First hole band in a continuum model of twisted bilayer WSe₂ at 2.5°, with a 10 meV bias

Take a moiré period of 7.6 nm and a mass of 0.43 mₑ, rounded so that a wave p = (h, j), in reciprocal vectors 60° apart, costs 81|p|² = 81(h² + hj + j²) meV. Summing over g = (1, 0), (−1, 1), (0, −1), and with illustrative couplings, one valley's holes see −30 Σ cos(g·r + 75°) + 5 in layer 1 and −30 Σ cos(g·r − 75°) − 5 in layer 2. Tunnelling out of layer 2 multiplies by −6 Σ exp(iq·r), over q = (−1/3, −1/3), (2/3, −1/3), (−1/3, 2/3). Bloch vector k has p = k + G + K in layer 1 and k + G − K in layer 2, with K = (1/3, 1/3). G is any reciprocal vector. With bands E₁(k) ≤ E₂(k) ≤ …, bound the first one's width W and the gap Δ = min E₂ − max E₁, and test whether the band is topological.

Bounds not marked as approximate are rounded outwards (lower ones down, upper ones up), scaled squared distances up and margins down. Percentages and bounds on W and Δ come from the printed numbers.

The potential is at least −68.7 and the tunnelling at most 18 in norm, so H ≥ 81|p|² − 86.7. Using that on the waves beyond a cutoff, in the Schur complement, gives a lower matrix to set against Ritz's. At Γ and ±K, combine each wave with its turns by 120°, which takes (1, 0) to (−1, 1), and by 240°, weighted by 1, ωᵐ and ω²ᵐ, with ω = exp(2πi/3). H conserves this rotation index m, and the waves with |p|² ≤ 1/3 give these small matrices:

k | m | layer: diagonal entry | size of coupling | lowest level ≤ | with more waves
Γ | 0 | 1: 27 + 5 − 30 cos 75° ≈ 24.24; 2: 27 − 5 − 30 cos 75° ≈ 14.24 | 12 | 6.3 | [2.5, 2.6]
Γ | 1 | 1: 27 + 5 − 30 cos 195° ≈ 60.98; 2: 27 − 5 − 30 cos 195° ≈ 50.98 | 6 | 48.2 | [31.0, 31.1]
Γ | 2 | 1: 27 + 5 − 30 cos 315° ≈ 10.79; 2: 27 − 5 − 30 cos 315° ≈ 0.79 | 6 | −2.0 | [−7.3, −7.2]
K | 0 | 1: 27 + 5 − 30 cos 75° ≈ 24.24; 2: −5 | 6√3 | −8.3 | [−20.2, −20.1]
K | 1 | 1: 27 + 5 − 30 cos 315° ≈ 10.79 | – | 10.8 | [3.4, 3.5]
K | 2 | 1: 27 + 5 − 30 cos 195° ≈ 60.98 | – | 61.0 | [41.7, 41.8]
−K | 0 | 1: 5; 2: 27 − 5 − 30 cos 75° ≈ 14.24 | 6√3 | −1.7 | [−12.0, −11.9]
−K | 1 | 2: 27 − 5 − 30 cos 315° ≈ 0.79 | – | 0.8 | [−6.4, −6.3]
−K | 2 | 2: 27 − 5 − 30 cos 195° ≈ 50.98 | – | 51.0 | [34.1, 34.2]

In the whole zone |k| ≤ 1/√3, and one lower matrix serves for all levels below 5 if the omitted waves lie higher:

waves | omitted waves at least | upper − lower for E₁ and E₂ at the corners
24 | 81(√(13/3) − 1/√3)² − 86.7 ≈ 97 | up to about 1.8
42 | 81(√(19/3) − 1/√3)² − 86.7 ≈ 218 | up to about 0.052
72 | 81(√(31/3) − 1/√3)² − 86.7 ≈ 477 | up to about 0.00039

The rotations and a mirror with complex conjugation leave 1/6 of the zone, a triangle with corners Γ = (0, 0), K′ = (2/3, −1/3) and K = (1/3, 1/3) (K′ is equivalent to −K). Cut it into cells, and let μ ≤ E₁ be the lower matrix's least eigenvalue. For any point c, μ − 81|k − c|² is concave in k, so its least value at the corners bounds the whole cell. With rounded entries, four triangles give E₁ ≥ −22.0:

corners | μ there | c | 81 × squared distance to c | least difference
Γ, (1/3, −1/6), (1/6, 1/6) | −7.3, −11.2, −15.4 | (0.2, 0.1) | 5.7, 4.4, 0.3 | −15.7
(1/6, 1/6), (1/3, −1/6), K | −15.4, −11.2, −20.2 | (0.33, 0.19) | 2.6, 10.3, 1.8 | −22.0
(1/3, −1/6), (1/2, 0), K | −11.2, −15.8, −20.2 | (0.33, 0.19) | 10.3, 2.7, 1.8 | −22.0
(1/3, −1/6), K′, (1/2, 0) | −11.2, −12.0, −15.8 | (0.52, −0.07) | 5.1, 4.3, 0.4 | −16.3

From above, freeze each cell's lowest state at its centre. Its energy is convex in k, so the corners prove E₁ ≤ −3.8:

corners | frozen state's energy there
Γ, (1/6, −1/12), (1/6, 1/6) | −4.4, −7.5, −12.3
(1/6, −1/12), (1/3, −1/6), (1/6, 1/6) | −7.6, −9.1, −12.1
(1/6, 1/6), (1/3, −1/6), K | −15.0, −4.8, −18.1
(1/3, −1/6), K′, K | −7.5, −3.8, −13.2

E₂ is bounded from below like E₁, after adding to the lower matrix a large multiple of the projector on the centre's lowest state, which has rank one. Conversely, E₁ ≤ −20.1283 at K, E₁ ≥ −7.2387 at Γ and E₂ ≤ −6.4210 at (5/8, −1/4), found by the bisection below, so Δ ≤ 0.8177 and W ≥ 12.8896. The slack is the distance to that, as a share of it. Now bisect the worst cell repeatedly, each half keeping its parent's bound if that is better. Here the corner values and distances aren't rounded.

triangles, at most | min E₁ ≥ | max E₁ ≤ | min E₂ ≥ | W ≤ | slack | time
4 | −21.7 | −3.8 | −8.9 | 17.9 | 39% | 0.2 s
16 | −20.135 | −7.173 | −6.897 | 12.962 | 0.56% | 0.7 s
64 | −20.1342 | −7.2386 | −6.4428 | 12.8956 | 0.047% | 2.2 s

So 12.8896 ≤ W ≤ 12.8956 and 0.7958 ≤ Δ ≤ 0.8177 meV. The band is isolated, with Δ/W ≥ 0.061, and has m = 2, 0 and 0 at Γ, K and −K. Up to sign, their sum is the Chern number modulo 3, so it isn't zero.

As the phase varies from its 75°, these are the lowest state's m and the least margin by which it lies below the next:

phase | Γ | K | −K
10° | 0, by 31 | 0, by 32 | 0, by 28
40° | 0, by 29 | 0, by 32 | 0, by 25
70° | 2, by 4.0 | 0, by 25 | 0, by 8.5
100° | 2, by 11 | 0, by 17 | 1, by 2.0
130° | 2, by 11 | 0, by 16 | 1, by 3.2
160° | 2, by 12 | 0, by 20 | 0, by 1.2

So bands 1 and 2 touch at Γ between 40 and 70°, and at −K between 70 and 100°, and at −K between 130 and 160°.